A massless particle in a sum of two powers in one dimension: local-energy bounds for a nonlocal operator

In the continuum in one dimension (ħ = c = 1), H = |p| + V(r), where |p| = √(−∇²), r = |x| and V = r^(3/2) + r. Bound the lowest level E for even parity and odd parity. Gaps are relative to the kinetic energy.

Bounds are rounded outwards (lower ones down, upper ones up). Gaps come from the printed numbers.

Dividing out x turns the odd sector into the radial problem in D = 3 dimensions, and the even one has D = 1. The kernel of |p| is negative off the diagonal, so Barta's inequality survives: E ≥ inf L, with L = V + (|p|ψ)/ψ, for any positive ψ. Take ψ = z^h Q(z), with z = a²/(a² + r²), h = (D + 1)/2 and a polynomial Q. Since z^h is the Poisson kernel, |p| acts on it by a derivative in a, and further derivatives give |p|z^(h+j) = z^h Tⱼ(z)/a, with T₀ = 2hz − 1 and Tⱼ₊₁ = Tⱼ + [Tⱼ/2 − (1 − z)(hTⱼ + zTⱼ′)]/(h + j). For each number of terms, a is chosen anew and linear programs choose Q, which is rounded to integers, and interval arithmetic proves each infimum. The tables show L at a few radii, the Ritz upper bound from the same functions, and the gap between the two bounds.

For even parity, D = 1, and the recursion starts with T₀ = −1 + 2z, T₁ = −1/2 − 2z + 4z², T₂ = −3/8 − 3z/4 − 3z² + 6z³ and T₃ = −5/16 − z/2 − z² − 4z³ + 8z⁴.
- a = 0.8 and Q = 1 give L = V + (−5 + 10z)/4 ≥ 1.25, tightest at r = 0. This ψ has ⟨|p|⟩ = 5/8 and ⟨V⟩ ≈ 1.0153.
- a = 1 and Q = 2 + 5z give L = V + (−9 − 12z + 40z²)/(2Q) ≥ 1.35, tightest at r = 0.
- a = 0.5 and Q = 48 − 40z + 15z² give L = V + (−269 + 1318z − 1640z² + 720z³)/(4Q) ≥ 1.394, tightest at r ≈ 0, 0.26 and 0.63.
- a = 0.8 and Q = 1 + 59z − 71z² + 30z³ give L = V + (−265 − 1555z + 8380z² − 10920z³ + 4800z⁴)/(16Q) ≥ 1.442, tightest at r ≈ 0.37 and 1.1.
- a = 0.6 and Q = 22 + 888z − 2623z² + 3665z³ − 2558z⁴ + 716z⁵ give L ≥ 1.456, tightest at r ≈ 0, 0.18, 0.47 and 1.1.
terms | L(0.06) | L(0.2) | L(0.4) | L(0.8) | L(2) | lower | upper | gap | lower bound's time
1 | 1.311 | 1.392 | 1.403 | 1.516 | 3.923 | 1.25 | 1.6403 | 48% | 9 ms
2 | 1.418 | 1.497 | 1.476 | 1.372 | 3.195 | 1.35 | 1.4833 | 16% | 0.3 s
3 | 1.439 | 1.401 | 1.408 | 1.435 | 3.751 | 1.394 | 1.5224 | 16% | 0.4 s
4 | 1.495 | 1.486 | 1.444 | 1.468 | 2.071 | 1.442 | 1.4764 | 4.2% | 0.4 s
6 | 1.487 | 1.458 | 1.463 | 1.488 | 2.193 | 1.456 | 1.4763 | 2.5% | 0.6 s
With up to eight terms Ritz reaches 1.4763, which leaves a gap of 2.5% of the kinetic energy, itself about 0.810.

For odd parity, D = 3, and the recursion starts with T₀ = −1 + 4z, T₁ = −1/4 − 2z + 6z², T₂ = −1/8 − z/2 − 3z² + 8z³ and T₃ = −5/64 − z/4 − 3z²/4 − 4z³ + 10z⁴.
- a = 1 and Q = 1 give L = V + (−1 + 4z) ≥ 2.95, tightest at r ≈ 0.81. This ψ has ⟨|p|⟩ = 3/2 and ⟨V⟩ ≈ 1.7327.
- a = 1.2 and Q = 1 + 4z give L = V + (−5 − 10z + 60z²)/(3Q) ≥ 2.98, tightest at r ≈ 0.93.
- a = 1 and Q = 1 + 9739z − 12420z² + 5188z³ give L = V + (−20617 − 232976z + 1468848z² − 1921792z³ + 830080z⁴)/(16Q) ≥ 3.078, tightest at r ≈ 0 and 0.90.
- a = 0.8 and Q = 1 + 23145z − 67312z² + 88527z³ − 57909z⁴ + 15328z⁵ give L ≥ 3.093, tightest at r ≈ 0, 0.32, 0.57 and 1.0.
- With three terms the search removed under 15% of the error, so no bound is listed.
terms | L(0.15) | L(0.4) | L(0.8) | L(1.5) | L(4) | lower | upper | gap | lower bound's time
1 | 3.12 | 3.10 | 2.95 | 3.57 | 11.24 | 2.95 | 3.233 | 16% | 10 ms
2 | 3.13 | 3.16 | 3.00 | 3.37 | 10.64 | 2.98 | 3.124 | 8.4% | 0.1 s
4 | 3.163 | 3.097 | 3.080 | 3.281 | 8.520 | 3.078 | 3.1152 | 2.2% | 0.4 s
6 | 3.127 | 3.096 | 3.099 | 3.227 | 8.206 | 3.093 | 3.1148 | 1.3% | 0.5 s
With up to eight terms Ritz reaches 3.1144, which leaves a gap of 1.2% of the kinetic energy, itself about 1.72.

The step from even parity to odd parity is between 1.616 and 1.659.